Moment hierarchy for the spin-1/2 Heisenberg model on the simple cubic lattice with third-neighbour bonds, J = (1, 0.4)

Spins 1/2 sit on the infinite simple cubic lattice with third-neighbour bonds. Its 3D cell has one site (A), and A(1,0,0) is A shifted by (1,0,0) cells. Each cell's seven bonds form two symmetry classes:
class 1, J₁ = 1: A–A(1,0,0), A–A(0,1,0), A–A(0,0,1) (first neighbours, making a connected net)
class 2, J₂ = 0.4: A–A(1,1,1), A–A(1,1,−1), A–A(1,−1,1), A–A(1,−1,−1) (third neighbours, making separate nets)
H = Σ J Sᵢ·Sⱼ counts each bond once, with ħ = 1. Bound the ground-state energy per site, e.

Bounds and proved ranges are rounded outwards (lower ends down, upper ends up), and a tiny safety margin can shift even round values. Gaps and percentages come from the printed numbers.

Let c₁, c₂ be the means of ⟨S·S⟩ over each class. Then e = 3c₁ + 1.6 c₂. Squares give a first bound. Their four-spin terms cancel by S×S = iS, and an unbonded pair is given its extreme S·S.
Let S be A's spin, and L₁ the sum over A(1,0,0), A(−1,0,0), A(0,1,0), A(0,−1,0), A(0,0,1), A(0,0,−1) and L₂ the sum over A(1,1,1), A(−1,−1,−1), A(1,1,−1), A(−1,−1,1), A(1,−1,1), A(−1,1,−1), A(1,−1,−1), A(−1,1,1). For U = −5.31 S − 0.5 L₁ − 0.19 L₂ + iS×(L₁ + 0.38 L₂) and V = 2.66 + S·(L₁ + 0.38 L₂),
  0 ≤ U†·U + V² = 28.222675 + 19.25 S·L₁ + 7.7862 S·L₂ + L₁² + 0.76 L₁·L₂ + 0.1444 L₂².
On average S·L₁ = 6c₁, S·L₂ = 8c₂, L₁² ≤ 12, L₁·L₂ ≤ 12 and L₂² ≤ 20, so 115.5 c₁ + 62.2896 c₂ ≥ −52.230675.
Multiplying by 2/77 gives e ≥ −1.35665 + R, with the remainder R = −0.01792 c₂ (rounded away from zero). Since c₂ ≤ 1/4, R ≥ −0.00448. So e ≥ −1.3612.

Any state bounds e from above. These repeat a unit along the given cell vectors, perhaps with commuting or disjoint gates on top, so that interval arithmetic can evaluate them on the infinite lattice.
optimized unit | repeated by | e ≤
two unentangled spins | (1,1,0) (1,0,1) (0,1,1) | −1.15 + 10⁻⁶
two spins with 14 commuting gates exp(−iθSᶻSᶻ), one a bond, in local axes | (1,1,0) (1,0,1) (0,1,1) | −1.2543
one 16-site cluster | (2,−2,0) (1,1,2) (1,1,−2) | −1.2076
one 16-site cluster joined by four 4-site gates | (2,−2,0) (1,1,2) (1,1,−2) | −1.2350

The matrix ⟨P†Q⟩ over any list of operators is positive semidefinite in every state. A ground state averaged over symmetries keeps its energy, so entries can be equated under translations and 48 point operations, and many vanish or coincide by spin symmetries and time reversal. Optimizing over the remaining entries, or moments, is a semidefinite program, whose dual certificate is verified in interval arithmetic. The list is centred on A, with 1 included, and reach is the sum of an operator's sites' distances from the centre, in bonds. For example, with A, A(1,0,0), A(1,1,1) as sites 0 to 2, the matrix's real part, summed over components, includes
P \ Q | S₀ | S₁ | S₂ | iS₀×S₁ | iS₀×S₂
S₀ | 3/4 | c₁ | c₂ | −c₁ | −c₂
S₁ | c₁ | 3/4 | ⟨S₁·S₂⟩ | c₁ | 0
S₂ | c₂ | ⟨S₁·S₂⟩ | 3/4 | 0 | c₂
iS₀×S₁ | −c₁ | c₁ | 0 | 3/8 − (1/2)c₁ | (1/2)⟨S₁·S₂⟩
iS₀×S₂ | −c₂ | 0 | c₂ | (1/2)⟨S₁·S₂⟩ | 3/8 − (1/2)c₂

rung | operators added (how many) | moments | e ≥ | relative gap to −1.2543 | uncertified c₁, c₂ | seconds
1 | Sᵢ to reach 1 (15) | 7 | −3.4501 | 175% | −0.750, −0.750 | <0.1
2 | Sᵢ to reach 2 (77) | 28 | −3.4501 | 175% | −0.750, −0.750 | <0.1
3 | Sᵢ·Sⱼ on bonds to reach 1 (14) | 28 | −2.0763 | 66% | −0.453, −0.448 | <0.1
4 | Sᵢ×Sⱼ on bonds to reach 1 (14) | 28 | −1.3646 | 8.8% | −0.309, −0.273 | <0.1
5 | rank-2 SᵢSⱼ on bonds to reach 1 (14) | 28 | −1.3646 | 8.8% | −0.309, −0.273 | <0.1
6 | products of spins two steps apart to reach 2 (459) | 543 | −1.3013 | 3.7% | −0.299, −0.252 | 1
7 | Sᵢ to reach 3 (235); Sᵢ·Sⱼ on bonds to reach 3 (196); rank-2 SᵢSⱼ on bonds to reach 3 (196) | 1931 | −1.2856 | 2.5% | −0.296, −0.249 | 8
Rank 2 is the symmetric traceless part of the tensor product, and pairs two steps apart get all three products. The levels of a 14-arm star require 6c₁ + 8c₂ ≥ −4, but rungs 1, 2, 3, 4 and 5 have −10.500, −10.500, −6.302, −4.038 and −4.038. Rung 6 has −3.810.

Starting from rung 6's −1.3013, each group of operators is either dropped or extended by one shell, and the extensions' gains were used to choose rung 7:
operators | e ≥ if dropped | next reach (how many) | moments | e ≥ if extended
Sᵢ | −1.3013 | 3 (235) | 586 | −1.2856
Sᵢ·Sⱼ on bonds | −1.3013 | 3 (196) | 1040 | −1.3013
Sᵢ×Sⱼ on bonds | −1.3013 | 3 (196) | 1475 | −1.2888
rank-2 SᵢSⱼ on bonds | −1.3013 | 3 (196) | 1888 | −1.3013
products of spins two steps apart | −1.3646 | not run | – | –
Dropping products of spins two steps apart costs most, 0.0633 or 135% of that rung's gap. Of the extensions that were run, that of Sᵢ gains most, 0.0157 or 33% of that rung's gap. Adding Sᵢ·Sⱼ on bonds gained 1.3738 at first, but none of that is lost by dropping them now.

Rung 7 raises the −1.3612 worked out above to −1.2856, with a separate certificate that isn't printed. So −1.2856 ≤ e ≤ −1.2543, which is 0.1043 to 0.1356 below the unentangled state's −1.15. Quantum Monte Carlo on 1000 sites at temperature 1/40 gives an uncertified −1.2693 ± 0.0003, 52% of the way from the lower bound to the upper. Minimizing and maximizing a mean under rung 6 and e ≤ −1.2543 bounds it too.
symmetry-averaged mean | rung 7, uncertified | best trial state | proved range
c₁ | −0.296 | −0.286 | −0.312 to −0.266
c₂ | −0.249 | −0.248 | −0.284 to −0.200
S·S on A–A(1,1,0) (2 steps) | 0.235 | not run | ≥ 0.204
S·S on A–A(2,0,0) (2 steps) | 0.228 | not run | ≥ 0.170
S·S on A–A(2,1,0) (3 steps) | −0.227 | not run | −0.272 to −0.156
S·S on A–A(3,0,0) (3 steps) | −0.230 | not run | −0.382 to 0.002

At other values of J₂, rung 6 and a state with commuting gates, its repeating unit and angles chosen afresh for each row, give these bounds, beside the rung's uncertified means:
J₂ | e ≥ | e ≤ | relative gap | c₁ | c₂ | S·S on A–A(1,1,0)
−0.2 | −0.8223 | −0.7344 | 12% | −0.29 | −0.06 | 0.13
0 | −0.9346 | −0.8848 | 5.6% | −0.31 | −0.19 | 0.21
0.2 | −1.1066 | −1.0615 | 4.2% | −0.31 | −0.23 | 0.23
0.6 | −1.5082 | −1.4571 | 3.5% | −0.29 | −0.26 | 0.24
0.8 | −1.7226 | −1.6661 | 3.4% | −0.28 | −0.27 | 0.24
1.2 | −2.1647 | −2.0954 | 3.3% | −0.27 | −0.28 | 0.24